8 repelling beads joined by 11 springs

Classical beads a to h move in three dimensions. Each of the springs ab, ad, bc, bd, cd, ce, ef, eh, fg, fh, gh has the energy r²/2, and each of the 28 pairs of beads adds 1/r², r being their distance. Springs can cross. Enclose the lowest energy E₀.

Bounds are rounded outwards (lower ones down, upper ones up), the best c down, and energies in other dimensions up. Gaps come from the printed bounds.

For any w > 0, 1/r² ≥ m(w) − wr²/2 with m = √(2w), and equality at w = 2/r⁴. Giving each pair a weight w leaves Σ m(w) plus a quadratic form in the positions, with the matrix Ω = L − L(w), where L is the springs' graph Laplacian and L(w) that of the weights. So Ω ⪰ 0 proves E₀ ≥ Σ m(w).

Equal weights. The degrees are 2, 3, 3, 3, 3, 3, 2, 3, and det(λ − L) = λ(λ − 2)(λ − 4)³(λ³ − 8λ² + 16λ − 4). Its lowest nonzero root, 0.29072, must cover the eigenvalue 8w of L(w), so w = 0.03634 and E₀ ≥ 7.54.

Paths. There are 11, 6, 6, 4, 1 pairs at graph distances D = 1, 2, 3, 4, 5. Try w = c/D⁴. By Cauchy–Schwarz a pair's r² is at most D times the sum of r² along a shortest path, so it loads each spring there by c/D³, shared equally among such paths. The loads, divided by c, are
ce: 1 + 4/8 + 6/27 + 4/64 + 1/125 = 1.7927
bc cd ef eh: 1 + (3/2)/8 + (5/2)/27 + 2/64 + (1/2)/125 = 1.3153
ab ad fg gh: 1 + (1/2)/8 + (1/2)/27 + 1/64 + (1/2)/125 = 1.1006
bd fh: 1
Loads up to 1 keep Ω ⪰ 0, so c ≈ 0.5578. The unrounded c gives m ≈ 1.0562, 0.2641, 0.1174, 0.0660, 0.0422 and E₀ ≥ 14.21. Testing Ω directly allows c = 0.6755, for 15.64.

Free weights. E is convex in the Gram matrix of the beads, so its minimum in 7 dimensions is easy to find, and its unrounded distances give the best w, here rounded down.
pairs | D | r | w | m
ab ad fg gh | 1 | 1.228 | 0.879 | 1.32590
bc cd ef eh | 1 | 1.291 | 0.719 | 1.19917
bd fh | 1 | 1.144 | 1.16 | 1.52315
ce | 1 | 1.421 | 0.49 | 0.98995
ac eg | 2 | 2.244 | 0.0788 | 0.39699
be cf ch de | 2 | 2.641 | 0.041 | 0.28636
ae cg | 3 | 3.665 | 0.011 | 0.14832
bf bh df dh | 3 | 3.823 | 0.00936 | 0.13682
af ah bg dg | 4 | 4.857 | 0.00359 | 0.08473
ag | 5 | 5.909 | 0.00163 | 0.05710
Ω has the diagonal 0.143, 0.179, 0.9, 0.179, 0.9, 0.179, 0.143, 0.179, and exact elimination finds only the positive pivots 0.143, 0.08, 0.256, 0.02, 0.129, 0.01, 0.009. So E₀ ≥ 17.315. Weights of 14 digits (<0.01 s) give 17.335213, and with the best of 150 descents in 3D,
17.335213 ≤ E₀ ≤ 17.335214.

Relative to the upper bound, the gap is 57% with equal weights, 18% with paths, 9.8% with the best c and under 0.0001% with free weights. The relaxed optimum spans 3 dimensions (numerically), with Σx² = 32.4, 0.654, 0.654 along its principal axes. The best energies found in 1D (20.2453) and in 2D (17.3358) obey the same bound.